Lowest level of a tetromino with repulsive and attractive walls

· A ·
B C D

In the union of these 4 unit squares, a particle has the energy ∫|∇ψ|² + ∮αψ², so that ∂ψ/∂n + αψ = 0 on the boundary. Here α = −0.5 along the top of B and the right of D; and α = 1 on every other wall. Bound the lowest eigenvalue λ, in the continuum, and decide its sign. Which shared edges matter most to the lower bound?

Bounds are rounded outwards (lower ones down, upper ones up). Gaps and losses come from the printed numbers.

A constant ψ gives λ ≤ (1×8 − 0.5×2)/4 = 7/4. Along a straight run of squares, the energy per unit probability is at least the lowest level of an interval with the same length and end coefficients.

direction | runs | length | α at the ends | level ≥
along x | A | 1 | 1, 1 | 1.707
along x | BCD | 3 | −0.5, 1 | −0.232
along y | AC | 2 | 1, 1 | 0.740
along y | B | 1 | −0.5, 1 | 0
along y | D | 1 | 1, 1 | 1.707

No square's two runs are cheaper than B's, so slicing gives λ ≥ −0.232.

From above, try a piecewise bilinear ψ with these corner values:

 ·  7  8  ·
18 19 16 20
 8 14 15 20

Summed over A to D, ∫|∇ψ|² = (622 + 436 + 76 + 124)/6 = 629/3 and ∫ψ² = (5932 + 8044 + 9250 + 11404)/36 = 17315/18. The integral of ψ² is 2227/3 where α = −0.5 and 1532 where α = 1. So λ ≤ 24669/17315 ≤ 1.425.

Hersch's method gives each shared edge its own number p, and adds p∫ψ² over that edge to the energy on one side and −p∫ψ² on the other, which changes nothing in total. Each square then separates into intervals with these Robin coefficients at their ends (α at walls), and λ is at least the lowest square's level. The table gives each interval's two coefficients and its ground state, with rounded constants and coordinates measured within the square, and adds up the exact levels, each rounded down.

square | x ends: ground state | y ends: ground state | level ≥
A | (1, 1): cos(1.31x − 0.65) | (−0.8, 1): sinh(0.751(1−y) + 0.97) | 1.707 − 0.564 = 1.143
B | (1, 0.35): cos(1.07x − 0.75) | (1, −0.5): 1 + 1.00y | 1.142
C | (−0.35, −0.03): cosh(0.649(1−x) − 0.046) | (1, 0.8): cos(1.25y − 0.68) | −0.422 + 1.554 = 1.132
D | (0.03, −0.5): cosh(0.756x + 0.040) | (1, 1): cos(1.31y − 0.65) | −0.572 + 1.707 = 1.135

Hence λ ≥ 1.132, set by C. Subdividing tightens this. Each row below uses the optimal p on its grid for the lower bound, and Rayleigh–Ritz with piecewise biquadratic functions for the upper one. The best trial state's kinetic energy is 0.447. Graded parts grow as 1:3:5:… from both ends.

parts per side | numbers p | functions | lower | upper | gap/kinetic energy | time
1 | 3 | 27 | 1.137 | 1.184 | 11% | 5 ms
2 equal | 22 | 85 | 1.151 | 1.177 | 5.8% | 8 ms
4 graded | 108 | 297 | 1.1657 | 1.1727 | 1.6% | 10 ms
8 graded | 472 | 1105 | 1.1700 | 1.1719 | 0.43% | 30 ms
16 graded | 1968 | 4257 | 1.17122 | 1.17170 | 0.11% | 0.1 s

The attraction is too weak to pull λ below zero, which the printed certificate is the first to prove.

The undivided squares give 1.137 with optimal p. Here one edge at a time is held at p = 0, a plain Neumann cut, and the others are re-optimized.

edge | size of its best p | λ ≥ | loss
B–C | 0.35 | 0.740 | 0.397
A–C | 0.80 | 0.869 | 0.268
C–D | 0.03 | 1.111 | 0.026